Partition function of an Ising model with couplings of both signs on a small-world ring

Spins σ = ±1 on sites a to j have H = −ΣJσσ′ over 15 bonds.
J = 1: ab, aj, cd, cf, fg, gh, hi
J = −1: ag, ah, ai, bc, de, ei
J = −3: ef, ij
Bound ln Z at kT = 3.

Bounds are rounded outwards (lower ones down, upper ones up), and the gaps between them come from the printed numbers.

As a trial state, keep only the tree ag, ah, ai, bc, cf, de, ef, fg, ij. Correlations multiply along it, with t₁ = tanh(1/3) = 0.3215 and t₃ = tanh(1) = 0.7616, so the other bonds' J⟨σσ⟩ are: ab via gfc, t₁⁴; aj via i, t₁t₃; cd via fe, t₁²t₃; ei via fga, t₁³t₃; gh via a, t₁²; hi via a, t₁². Gibbs–Bogoliubov adds (2t₁² + t₁t₃ + t₁²t₃ + t₁⁴ + t₁³t₃)/T to 10 ln 2 + 7 ln cosh(1/3) + 2 ln cosh(1), so ln Z ≥ 8.369. Retuning the tree's correlations gives 8.533, with ai moving most, to −0.72.

If a random tree contains each bond with probability ρ, then H is the mean of tree models with couplings J/ρ, and convexity bounds ln Z from above. With the two trees
ab, ag, aj, bc, de, ef, ei, hi, ij
ab, ah, ai, cd, cf, ef, fg, gh, ij
equally likely, ln Z ≤ 10 ln 2 + ln cosh(1/3) + 6 ln cosh(2/3) + 2 ln cosh(1) ≤ 9.099. Weighting all spanning trees by Π|J| makes ρ = |J| times the effective resistance: it runs from about 0.37 on ai to about 0.82 on ij. The unrounded values give 9.175.

Any n sites can hold Σρ ≤ n − 1, and within that limit the best ρ evens out |J|/ρ. Taking the densest part each time, and then contracting it, gives ef, with Σ|J| = 3 for one tree bond; then ij, with Σ|J| = 3 for one tree bond; then ag, ah, ai, aj, ei, fg, gh, hi, with Σ|J| = 8 for four tree bonds; then ab, bc, cd, cf, de, with Σ|J| = 5 for three tree bonds. So ln Z ≤ 10 ln 2 + 2 ln cosh(1) + 4 ln cosh(2/3) + 3 ln cosh(5/9) ≤ 9.070, whatever the signs.

Splitting Z by the relative signs of some spins merges them into one, which feels the sum of their fields. Each line bounds one branch's ln Z with its own best ρ, after any constant ΣJσσ′/T among the merged spins.
a = h: field b + j; −1/3 + 9 ln 2 + 2 ln cosh(1) + 2 ln cosh(1/2) + 3 ln cosh(4/9) + ln cosh(1/3) ≤ 7.355
a = −h: field b − 2g − 2i + j; 1/3 + 9 ln 2 + 3 ln cosh(1) + 2 ln cosh(2/3) + 3 ln cosh(5/9) ≤ 8.729
a = h = j: field b − 3i; 8 ln 2 + 2 ln cosh(1) + 4 ln cosh(1/2) + ln cosh(1/3) ≤ 6.9478
a = h = −j: field b + 3i; −2/3 + 8 ln 2 + 2 ln cosh(1) + 4 ln cosh(1/2) + ln cosh(1/3) ≤ 6.2811
a = −h = j: field b − 2g − 5i; 2/3 + 8 ln 2 + ln cosh(5/3) + ln cosh(1) + 2 ln cosh(2/3) + 3 ln cosh(5/9) ≤ 8.5102
a = −h = −j: field b − 2g + i; 8 ln 2 + ln cosh(1) + ln cosh(2/3) + 5 ln cosh(8/15) ≤ 6.8662
a = h = j = i: field b − e; −1 + 7 ln 2 + ln cosh(1) + 4 ln cosh(1/2) + ln cosh(1/3) ≤ 4.8209
a = h = j = −i: field b + e; 1 + 7 ln 2 + ln cosh(1) + 4 ln cosh(1/2) + ln cosh(1/3) ≤ 6.8209
a = h = −j = i: field b − e; 1/3 + 7 ln 2 + ln cosh(1) + 4 ln cosh(1/2) + ln cosh(1/3) ≤ 6.1542
a = h = −j = −i: field b + e; −5/3 + 7 ln 2 + ln cosh(1) + 4 ln cosh(1/2) + ln cosh(1/3) ≤ 4.1542
a = −h = j = i: field b − e − 2g; −1 + 7 ln 2 + ln cosh(1) + 2 ln cosh(2/3) + 3 ln cosh(5/9) ≤ 5.1418
a = −h = j = −i: field b + e − 2g; 7/3 + 7 ln 2 + ln cosh(1) + 2 ln cosh(2/3) + 3 ln cosh(5/9) ≤ 8.4751
a = −h = −j = i: field b − e − 2g; 1/3 + 7 ln 2 + ln cosh(1) + 2 ln cosh(2/3) + 3 ln cosh(5/9) ≤ 6.4751
a = −h = −j = −i: field b + e − 2g; −1/3 + 7 ln 2 + ln cosh(1) + 2 ln cosh(2/3) + 3 ln cosh(5/9) ≤ 5.8084
The table sums Z over these branches and those of further splits, giving each its own retuned tree for the lower bound. The spins are picked greedily for the upper bound, in an untimed search. Gaps are relative to ln Z − 10 ln 2, which by enumeration is 1.816.
spins merged | ln Z ≥ | ln Z ≤ | gap | time
ah | 8.606 | 8.955 | 19% | 0.08 s
ahj | 8.620 | 8.923 | 17% | 0.1 s
ahji | 8.626 | 8.926 | 17% | 0.2 s
ahjif | 8.673 | 8.878 | 11% | 0.4 s
ahjifb | 8.726 | 8.779 | 2.9% | 0.4 s
ahjifbd | 8.746 | 8.747 | 0.055% | 0.09 s

Of three rings of 3 bonds, none is frustrated; of three rings of 4 bonds, none is frustrated. Enumeration gives the levels −19 (×2), −15 (×4), −13 (×16), −11 (×16), … and ln Z = 8.747. Bethe's choice ρ = 1 gives 8.508, which the bounds already show to be too low. At other temperatures, without branching, ln Z is bounded as follows.
T | tree ≥ | exact | reweighted ≤
12 | 7.02 | 7.04 | 7.08
6 | 7.30 | 7.38 | 7.51
3/2 | 13.58 | 13.67 | 13.98
3/4 | 26.03 | 26.04 | 26.09